The number of promoted electrons in alane from energy bounds alone

Alane, AlH₃, is trigonal planar, in the yz plane with one bond along z. It has Al–H = 1.59 Å. Ĥ is the Coulomb Hamiltonian of 6 electrons (10 more are frozen) in 7 orbitals: 3a₁′² 2e′⁴ of Hartree–Fock (RHF) in cc-pVDZ, and the 4 virtual combinations closest to the STO-3G space. Its rounded integrals define a finite-basis problem, not the continuum one. Energies are in mEh, with totals counted from E(RHF) = −243.632 Eh. The Fock levels are 3a₁′ −569 (52% on H), 2e′ −430 (70% on H), 2a₂″ 186 (100% on Al), 4a₁′ 353 (52% on Al) and 3e′ 524 (70% on Al). Percentages are uncertified weights of orbitals on sets of like atoms and, below, of vectors in excitations i → a of the RHF determinant (only the largest are listed).

ψ is the lowest of 152 ¹A₁ states (in C₂v), and A is the number of promoted electrons, the total occupation of the orbitals that RHF leaves empty. Operators are projected on these states. Enclose ⟨A⟩ in ψ from the concavity of the lowest energy of Ĥ + λA, using a sharp floor under the second level and these trial states, found anew at each λ in fixed orbitals: configuration interaction truncated by excitation rank. Bounds are rounded outwards. Widths are taken from the printed bounds; other table entries, intermediate steps and diagnostics use unrounded values.

As exceptions, the worked example's bounds on ⟨A⟩, its δ, each λ* and ratios quoted in the text come from the printed numbers. The Ritz bound U is rounded up, and Temple's L down.

The RHF value is 0. A's spectrum lies between A₋ = 0 and A₊ = 6. With ψ as a trial state, the lowest ¹A₁ level of Ĥ + λA obeys E₀(λ) ≤ E₀(0) + λ⟨A⟩. So ⟨A⟩ is enclosed by a Ritz bound U ≥ E₀(0) and Temple's L = E − σ²/(β − E) ≤ E₀(±λ), where E and σ are a trial state's mean energy and spread. β is the second level (at λ = 0, 82% 2e′ → 4a₁′) rounded down, and is proved by an untimed Cholesky factorization after lifting the lowest state. λ is in mEh.

CISDT (80 functions) has U = −35.18. At λ = 200, L = −26.284 − 28.144²/(709 + 26.284) ≈ −27.37, so ⟨A⟩ ≥ (−27.37 + 35.18)/200 ≈ 0.039. At λ = −100, L = −42.419 − 44.823²/(358 + 42.419) ≈ −47.44, so ⟨A⟩ ≤ (−35.18 + 47.44)/100 ≈ 0.123.
λ | E | σ | β | L | ⟨A⟩
−500 | −453.10 | 171 | −446 | −4578.31 | ≤ 9.087
−200 | −53.57 | 56.0 | 182 | −66.89 | ≤ 0.159
−100 | −42.42 | 44.8 | 358 | −47.44 | ≤ 0.123
−50 | −38.46 | 40.8 | 426 | −42.05 | ≤ 0.138
−20 | −36.43 | 38.7 | 463 | −39.43 | ≤ 0.213
0 | −35.19 | 37.4 | 487 | −37.88 | –
50 | −32.44 | 34.6 | 545 | −34.51 | ≥ 0.013
100 | −30.09 | 32.1 | 601 | −31.73 | ≥ 0.034
200 | −26.28 | 28.1 | 709 | −27.37 | ≥ 0.039
500 | −19.07 | 20.5 | 1022 | −19.48 | ≥ 0.031
1000 | −13.09 | 14.1 | 1532 | −13.23 | ≥ 0.021

Summed over excited states, the uncertified curvature −E₀″(0) is χ = 2×0.0768²/601 (60% 3a₁′ → 4a₁′) + 2×0.150²/1064 (23% 3a₁′² → 2a₂″²) + 2×0.129²/1101 (23% 2e′² → 2a₂″²) + 2×0.180²/1147 (34% 2e′² → 4a₁′ 3e′) + … ≈ 0.000227. If the uncertainty δ = U − L(0) = 2.70 and χ stayed constant, ±λ would give a width of 2δ/λ + χλ, which is least, 0.070, at λ* = √(5.40/0.000227) ≈ 150. Of the actual 0.084, rounding aside, about 53% comes from the errors of L, 37% from curvature and the rest from the error of U. Upper bounds E cannot replace L: doing so at λ = ±20 would claim [0.05780, 0.06193], and miss the true 0.06285.

For each trial space, trying round λ in a range set by λ*, the excitation gap and A's spread, and with the width in units of 0.0629, the distance from RHF's 0 to the uncertified true 0.0629:
trial | dimension | ms each | δ | λ* | best λ tried | lower | upper | width
RHF | 1 | <0.1 | 86 | 870 | 2000, −200 | A₋ | 1.2 | 19
CISD | 35 | 0.1 | 3.5 | 180 | 200, −100 | 0.036 | 0.136 | 1.6
CISDT | 80 | 0.2 | 2.7 | 150 | 200, −100 | 0.039 | 0.123 | 1.3
CISDTQ | 130 | 0.4 | 0.030 | 16 | ±20 | 0.0593 | 0.0671 | 0.12
CISDTQ5 | 147 | 0.5 | 0.017 | 12 | ±10 | 0.0601 | 0.0659 | 0.092

From CISDT to CISDTQ5, δ shrinks 160-fold and the width 14-fold. Every other configuration has A ≥ 1, so the RHF determinant has a weight of at least 0.9341 in ψ. The largest changes of occupation from RHF are 3a₁′ −0.018, 2e′ −0.044, 2a₂″ +0.004, 4a₁′ +0.030 and 3e′ +0.029 (uncertified).

Varying Al–H, with new orbitals, CISDTQ5 gives:
Al–H | RHF value | β − U | δ | λ | lower | upper
1.40 Å | 0 | 629 | 0.0070 | ±10 | 0.0421 | 0.0450
1.59 Å | 0 | 523 | 0.017 | ±10 | 0.0601 | 0.0659
1.90 Å | 0 | 371 | 0.075 | ±20 | 0.111 | 0.131
2.10 Å | 0 | 289 | 0.19 | ±20 | 0.163 | 0.205
2.50 Å | 0 | 164 | 1.0 | ±20 | 0.31 | 0.49

So ⟨A⟩ rises at each step from 1.40 Å to 2.50 Å.